A local average in the hard-core lattice gas on a three-dimensional net with coordination 4 and 6

The infinite net has sites A, B and C in each cell (x,y,z). The bonds are A–A(0,0,1), A–B, A–B(−1,0,0), A–C, A–C(0,−1,0), B–B(0,0,1), B–C, B–C(0,−1,0) and their translates, where a bare letter means cell 0. Each site holds n = 0 or 1 particles. The Boltzmann weight has a factor (1 − nᵢnⱼ) for each bond and (2/3)^nᵢ for each site. Bound ⟨nᵢ⟩ on site B, averaged over the lattice's symmetries, in any periodic Gibbs state.

Bounds are rounded outwards (lower ones down, upper ones up), and the gaps between them come from the printed numbers.

Averaging over lattice symmetries keeps a state Gibbs. In a Gibbs state any finite set of free sites has Boltzmann probabilities given its boundary (the Dobrushin–Lanford–Ruelle equations), but the boundary's distribution is unknown. So any quantity's average lies between its least and greatest conditional mean, and terms that average to zero by symmetry may be added to it first. The tables give these conditional means, with one boundary state for each distinct row of means, and in each ⟨X⟩ is the wanted average. Boundary states that break an exclusion, or leave the free sites no allowed state, cannot occur and are left out.

Let site 0 = A be free, with the boundary 1 = A(0,0,1), 2 = A(0,0,−1), 3 = B, 4 = B(−1,0,0), 5 = C, 6 = C(0,−1,0). Take X = n₀ and Y = (n₁ + n₂)/2. By symmetry ⟨X⟩ = ⟨Y⟩.
boundary | odds 0:1 | X | Y | X − (X − Y) | X − (2/7)(X − Y)
000000 | 3:2 | 2/5 | 0 | 0 | 2/7
000001 | 1:0 | 0 | 0 | 0 | 0
010000 | 1:0 | 0 | 1/2 | 0.500 | 0.143
110000 | 1:0 | 0 | 1 | 1.000 | 2/7
X − (X − Y) is least at 000000 and 000001, so ⟨X⟩ ≥ 0. X − (2/7)(X − Y) is greatest at 000000 and 110000, so ⟨X⟩ ≤ 2/7.

Let sites 0 = A and 1 = B be free, with the boundary 2 = A(0,0,1), 3 = A(0,0,−1), 4 = B(−1,0,0), 5 = C, 6 = C(0,−1,0), 7 = A(1,0,0), 8 = B(0,0,1), 9 = B(0,0,−1). Take X = (n₀ + n₁)/2 and Y = (n₂ + n₃ + n₈ + n₉)/4. By symmetry ⟨X⟩ = ⟨Y⟩.
boundary | odds 00:01:10 | X | Y | X − (X − Y) | X − (1/7)(X − Y)
00000000 | 3:2:2 | 2/7 | 0 | 0 | 12/49
00000001 | 3:0:2 | 1/5 | 1/4 | 0.250 | 0.207
00000011 | 3:0:2 | 1/5 | 1/2 | 0.500 | 0.243
00000100 | 3:0:2 | 1/5 | 0 | 0 | 0.171
00001000 | 1:0:0 | 0 | 0 | 0 | 0
00001001 | 1:0:0 | 0 | 1/4 | 0.250 | 0.036
00001011 | 1:0:0 | 0 | 1/2 | 0.500 | 0.071
X − (X − Y) is least at 00000000, 00000100 and 00001000, so ⟨X⟩ ≥ 0. X − (1/7)(X − Y) is greatest at 00000000, so ⟨X⟩ ≤ 12/49.

Using every such identity gives a linear program for the boundary states' probabilities. Each row below adds one set of free sites, which replaces any that it contains. Gaps are relative to |⟨nᵢ⟩|, which is 0.139 at the last row's midpoint.
region added | unknowns | ⟨nᵢ⟩ ≥ | ⟨nᵢ⟩ ≤ | gap | time
each single site | 28 | 0.040 | 0.286 | 177% | 0.01 s
C(0,−1,0), A | 54 | 0.109 | 0.216 | 77% | 0.01 s
A, B | 96 | 0.109 | 0.184 | 54% | 0.03 s
B(−1,0,0), A | 152 | 0.109 | 0.169 | 43% | 0.05 s
C(0,−1,0), A, C | 170 | 0.109 | 0.169 | 43% | 0.05 s
C(0,−1,0), A, B | 204 | 0.109 | 0.169 | 43% | 0.07 s
C(0,−1,0), A, B, C | 132 | 0.109 | 0.169 | 43% | 0.03 s
C(0,−1,0), A, C, A(0,1,0), C(0,1,0) | 876 | 0.118 | 0.165 | 34% | 0.6 s
C(0,−1,0), A, B, C(0,−1,1), A(0,0,1), B(0,0,1) | 1,461 | 0.128 | 0.150 | 16% | 3 s

In row 7, the range is [0.000, 0.286] from one region and its own symmetries alone, [0.109, 0.184] with identities between single sites and [0.109, 0.169] with those between pairs. With the weight (2/3)^(nᵢ) changed to w^(nᵢ), row 7 gives [0.096, 0.128] at w = 1/3, [0.105, 0.152] at w = 1/2, [0.110, 0.180] at w = 4/5 and [0.110, 0.185] at w = 7/8.